A lower bound worked in full for HPNH⁺ with N–H1 at 1.2 Å, (3e, 3o)

The model geometry is planar Cs, with these bond lengths in Å: P–N 1.53; N–H1 1.03; P–H2 1.46. Angles: H1–N–P 152°, H2–P–N 100°. Dihedral: H1–N–P–H2 180°. From there N–H1 is set to 1.2 Å, the pieces moving rigidly. H is the Coulomb Hamiltonian of 3 electrons in the 3 natural orbitals of a ²A′ CASSCF/def2-SVP solution, with 10 inner orbitals (8 a′, 2 a″) kept full.

Orbitals (Cs labels; main atomic weights):
1 (a′): σ(N–H1); N 2p 47%, H1 1s 31%
2 (a′): on N; N 2p 84%
3 (a′): σ*(N–H1); H1 1s 64%, N 2p 20%

With E_pq = Σ_σ a†_pσ a_qσ, and leaving out the constant energy of the nuclei and inner orbitals, H = Σ h_pq E_pq + ½ Σ (pq|rs)(E_pq E_rs − δ_qr E_ps). The integrals below, rounded to whole millihartrees (mEh), define this finite model, whose lower bounds say nothing about the continuum. Those not related to them by permutation symmetry are zero.
h₁₁ = −2236, h₂₂ = −1768, h₃₃ = −1401, h₁₂ = −16, h₁₃ = 209, h₂₃ = 1
(11|11) = 710, (22|22) = 599, (33|33) = 730, (11|22) = 519, (11|33) = 684, (22|33) = 489
(12|12) = 43, (13|13) = 184, (23|23) = 28
(11|12) = −8, (11|13) = −74, (11|23) = −6, (12|13) = −13, (12|22) = 20, (12|23) = −25, (12|33) = −19, (13|22) = −140, (13|23) = −22, (13|33) = −16, (22|23) = 10, (23|33) = −8

Enclose its lowest doublet energy E by a trial state and a certificate short enough to check.

Energy bounds are rounded outwards (lower ones down, upper ones up), and floors on eigenvalues and the certificate's constant are rounded down. Gaps come from the printed energies.

The determinant Φ with occupations |210⟩ has E₀ = 2h₁₁ + h₂₂ + (11|11) + 2(11|22) − (12|12) = −4535. These orthogonal functions have its spin:
E₃₁²Φ/2, with coupling to Φ (13|13) = 184, lies −2h₁₁ + 2h₃₃ − (11|11) + (33|33) − 2(11|22) + 2(22|33) + (12|12) − (23|23) = 1645 above it
E₃₂E₂₁Φ, with squared norm 2 and coupling to Φ h₁₃ + (11|13) + (12|23) + (13|22) = −30
E₃₁E₃₂Φ, with coupling to Φ (13|23) = −22
On Φ and these, H − E₀ has the lower triangle [0; 184, 1645; −30, 103, 1473; −22, 32, −13, 1411]. The coefficients 1, −0.11, 0.03, 0.02 give E ≤ −4535 − 22.2016/1.0143 ≤ −4556.88. Full CI, which is numerically exact, gives E ≤ −4557.600, so the correlation energy E₀ − E is 22.600 mEh.

On 3 electrons, H is a sum over pairs of K = (h + h′)/2 + v, where h and h′ act on the pair's two electrons and v is their repulsion. A doublet has on average 1.5 singlet and 1.5 triplet pairs. Each costs at least K's lowest eigenvalue for its spin (the D condition). The normalized pair 11 has 2×(−2236)/2 + 710 = −1526.0, and 12 has (−2236 − 1768)/2 + 519 ± 43. Here are K's blocks, as rounded lower triangles, each with a floor on its eigenvalues that was proved by exact elimination.
Singlet 11, 12, 13, 22, 23, 33: [−1526.0; −22.6, −1440.0; 43.1, −18.5, −950.5; 43.0, 17.0, −35.4, −1169.0; −18.4, −60.5, −49.0, 14.8, −1067.5; 184.0, −31.1, 125.2, 28.0, −10.6, −671.0] ≥ −1571.5
Triplet 12, 13, 23: [−1526.0; 7.5, −1318.5; 10.5, −5.0, −1123.5] ≥ −1526.6
So E ≥ −1.5×1571.5 − 1.5×1526.6 ≥ −4647.2, a gap of 396% of the correlation energy.

Holes give the Q condition. The full shell has the Fock elements F₁₁ = −2236 + 710 + 2×519 − 43 + 2×684 − 184 = 653, F₂₂ = −1768 + 599 + 2×519 − 43 + 2×489 − 28 = 776, F₃₃ = −1401 + 730 + 2×684 − 184 + 2×489 − 28 = 1463, F₁₂ = −20, F₁₃ = −136 and F₂₃ = 4, and the energy tr(h + F) = −2513. Its 3 holes have −F for h and the same repulsion, and form 1.5 singlet and 1.5 triplet pairs.
Singlet 11, 12, 13, 22, 23, 33: [57.0; 2.8, −152.5; −8.5, −21.0, −190.0; 43.0, 42.4, −35.4, −177.0; −18.4, −97.0, −31.0, 11.3, −602.5; 184.0, −31.1, 73.5, 28.0, −14.1, −733.0] ≥ −785.9
Triplet 12, 13, 23: [−238.5; 5.0, −558.0; 47.0, 13.0, −658.5] ≥ −665.2
So E ≥ −2513 − 1.5×785.9 − 1.5×665.2 ≥ −4689.7, a gap of 585%.

Subtracting squares first does better. Let γ_pq = ⟨E_pq⟩ and Γ_pq,rs = Σ_στ ⟨a†_pσ a†_qτ a_sτ a_rσ⟩ = Γ_qp,sr = Γ_rs,pq in a real state, so that ⟨H⟩ = Σ h_pq γ_pq + ½ Σ (pr|qs) Γ_pq,rs. ‖B‖² is ⟨B†B⟩ summed over any spin components, P†_pq = a†_p↑a†_q↓ + a†_q↑a†_p↓ (one term if p = q), and σ_pq = a†_p σ a_q with Pauli's matrices.
s₁ = ‖P†₁₃ + 0.17P†₁₁ − 0.07P†₁₂ + 0.02P†₃₃‖² = 2.0391 − 1.0338γ₁₁ − 0.0049γ₂₂ − 1.0004γ₃₃ + 0.0238γ₁₂ − 0.38γ₁₃ + 0.14γ₂₃ + 0.01445Γ₁₁,₁₁ + 0.0049Γ₁₂,₁₂ + 0.0049Γ₁₂,₂₁ + Γ₁₃,₁₃ + Γ₁₃,₃₁ + 0.0002Γ₃₃,₃₃ − 0.0238Γ₁₁,₁₂ + 0.34Γ₁₁,₁₃ + 0.0034Γ₁₁,₃₃ − 0.14Γ₁₂,₁₃ − 0.14Γ₁₂,₃₁ − 0.0028Γ₁₂,₃₃ + 0.04Γ₁₃,₃₃
s₂ = ‖P†₁₁ − 0.66P†₁₂ − 0.22P†₁₃ + 0.14P†₃₃‖² = 1.9876 − 1.484γ₁₁ − 0.4356γ₂₂ − 0.068γ₃₃ + 1.32γ₁₂ + 0.5016γ₁₃ − 0.2904γ₂₃ + 0.5Γ₁₁,₁₁ + 0.4356Γ₁₂,₁₂ + 0.4356Γ₁₂,₂₁ + 0.0484Γ₁₃,₁₃ + 0.0484Γ₁₃,₃₁ + 0.0098Γ₃₃,₃₃ − 1.32Γ₁₁,₁₂ − 0.44Γ₁₁,₁₃ + 0.14Γ₁₁,₃₃ + 0.2904Γ₁₂,₁₃ + 0.2904Γ₁₂,₃₁ − 0.1848Γ₁₂,₃₃ − 0.0616Γ₁₃,₃₃
s₃ = ‖σ₁₃ − 0.11σ₃₁ + 0.06σ₂₂ + 0.04σ₂₁‖² = 0.0411γ₁₁ + 0.0108γ₂₂ + 3γ₃₃ + 0.0144γ₁₂ − 0.0032Γ₁₂,₁₂ − 0.0016Γ₁₂,₂₁ − 2.0242Γ₁₃,₁₃ − 1.0121Γ₁₃,₃₁ − 0.0108Γ₂₂,₂₂ − 0.24Γ₁₁,₂₃ + 0.66Γ₁₁,₃₃ + 0.0176Γ₁₂,₁₃ − 0.0144Γ₁₂,₂₂ − 0.2136Γ₁₂,₂₃ + 0.0088Γ₁₂,₃₁ − 0.1068Γ₁₂,₃₂
s₄ = ‖P†₂₂ + 0.34P†₁₁ + 0.04P†₃₃‖² = 1.1172 − 0.1156γ₁₁ − γ₂₂ − 0.0016γ₃₃ + 0.0578Γ₁₁,₁₁ + 0.5Γ₂₂,₂₂ + 0.0008Γ₃₃,₃₃ + 0.34Γ₁₁,₂₂ + 0.0136Γ₁₁,₃₃ + 0.04Γ₂₂,₃₃
s₅ = ‖σ₁₃ − 0.11σ₃₁ + 0.06σ₂₂ + 0.04σ₃₂‖² = 0.0363γ₁₁ + 0.0156γ₂₂ + 3γ₃₃ − 0.0264γ₁₂ − 2.0242Γ₁₃,₁₃ − 1.0121Γ₁₃,₃₁ − 0.0108Γ₂₂,₂₂ − 0.0032Γ₂₃,₂₃ − 0.0016Γ₂₃,₃₂ + 0.66Γ₁₁,₃₃ − 0.2136Γ₁₂,₂₃ − 0.1068Γ₁₂,₃₂ − 0.24Γ₁₂,₃₃ + 0.0176Γ₁₃,₂₃ + 0.0088Γ₁₃,₃₂ − 0.0144Γ₂₂,₂₃

In ⟨H⟩ − 288.3s₁ − 41s₂ − 97.8s₃ − 119.6s₄ − 137.4s₅, these coefficients change:
constant: −2.0391×288.3 − 1.9876×41 − 1.1172×119.6 ≥ −802.99
γ₁₁: −2236 + 1.0338×288.3 + 1.484×41 − 0.0411×97.8 + 0.1156×119.6 − 0.0363×137.4 ≈ −1872.29
γ₂₂: −1768 + 0.0049×288.3 + 0.4356×41 − 0.0108×97.8 + 119.6 − 0.0156×137.4 ≈ −1632.33
γ₃₃: −1401 + 1.0004×288.3 + 0.068×41 − 3×97.8 + 0.0016×119.6 − 3×137.4 ≈ −1815.21
γ₁₂: −32 − 0.0238×288.3 − 1.32×41 − 0.0144×97.8 + 0.0264×137.4 ≈ −90.76
γ₁₃: 418 + 0.38×288.3 − 0.5016×41 ≈ 506.99
γ₂₃: 2 − 0.14×288.3 + 0.2904×41 ≈ −26.46
Γ₁₁,₁₁: 355 − 0.01445×288.3 − 0.5×41 − 0.0578×119.6 ≈ 323.42
Γ₁₂,₁₂: 519 − 0.0049×288.3 − 0.4356×41 + 0.0032×97.8 ≈ 500.04
Γ₁₂,₂₁: 43 − 0.0049×288.3 − 0.4356×41 + 0.0016×97.8 ≈ 23.88
Γ₁₃,₁₃: 684 − 288.3 − 0.0484×41 + 2.0242×97.8 + 2.0242×137.4 ≈ 869.81
Γ₁₃,₃₁: 184 − 288.3 − 0.0484×41 + 1.0121×97.8 + 1.0121×137.4 ≈ 131.76
Γ₂₂,₂₂: 299.5 + 0.0108×97.8 − 0.5×119.6 + 0.0108×137.4 ≈ 242.24
Γ₂₃,₂₃: 489 + 0.0032×137.4 ≈ 489.44
Γ₂₃,₃₂: 28 + 0.0016×137.4 ≈ 28.22
Γ₃₃,₃₃: 365 − 0.0002×288.3 − 0.0098×41 − 0.0008×119.6 ≈ 364.44
Γ₁₁,₁₂: −16 + 0.0238×288.3 + 1.32×41 ≈ 44.98
Γ₁₁,₁₃: −148 − 0.34×288.3 + 0.44×41 ≈ −227.98
Γ₁₁,₂₂: 43 − 0.34×119.6 ≈ 2.34
Γ₁₁,₂₃: −26 + 0.24×97.8 ≈ −2.53
Γ₁₁,₃₃: 184 − 0.0034×288.3 − 0.14×41 − 0.66×97.8 − 0.0136×119.6 − 0.66×137.4 ≈ 20.42
Γ₁₂,₁₃: −12 + 0.14×288.3 − 0.2904×41 − 0.0176×97.8 ≈ 14.73
Γ₁₂,₂₂: 40 + 0.0144×97.8 ≈ 41.41
Γ₁₂,₂₃: −50 + 0.2136×97.8 + 0.2136×137.4 ≈ 0.24
Γ₁₂,₃₁: −26 + 0.14×288.3 − 0.2904×41 − 0.0088×97.8 ≈ 1.59
Γ₁₂,₃₂: −280 + 0.1068×97.8 + 0.1068×137.4 ≈ −254.88
Γ₁₂,₃₃: −44 + 0.0028×288.3 + 0.1848×41 + 0.24×137.4 ≈ −2.64
Γ₁₃,₂₃: −38 − 0.0176×137.4 ≈ −40.42
Γ₁₃,₃₂: −44 − 0.0088×137.4 ≈ −45.21
Γ₁₃,₃₃: −32 − 0.04×288.3 + 0.0616×41 ≈ −41.01
Γ₂₂,₂₃: 20 + 0.0144×137.4 ≈ 21.98
Γ₂₂,₃₃: 28 − 0.04×119.6 ≈ 23.22
Sharing each, unrounded, among its equal moments gives new integrals, and a new K.
Singlet 11, 12, 13, 22, 23, 33: [−1225.45; −0.28, −1228.39; 18.04, 1.55, −842.18; 2.34, −2.81, −35.36, −1147.85; −1.79, −0.57, −65.50, 6.19, −1206.11; 20.42, −1.87, 150.25, 23.22, −20.67, −1086.32] ≥ −1228.52
Triplet 12, 13, 23: [−1276.15; −0.04, −1105.70; 0.81, −20.30, −1262.55] ≥ −1276.22
So E ≥ −802.99 − 1.5×1228.52 − 1.5×1276.22 = −4560.10, a gap of 11%, and with the short trial state −4560.10 ≤ E ≤ −4556.88.

What each square buys, with the weights optimized afresh each time:
square | E ≥ with those up to it | E ≥ with all but it
s₁ | −4610.5 | −4622.2
s₂ | −4583.7 | −4588.0
s₃ | −4575.2 | −4566.2
s₄ | −4567.1 | −4573.5
s₅ | −4560.1 | −4567.1

A semidefinite program over all squares of aa, a†a† and a†a (DQG) certifies −4558.220 (a gap of 2.7%, in 0.01 s). Adding T1 and T2′, the sums of two squares of cubic operators whose three-electron terms cancel, gives −4557.601 (exact but for rounding).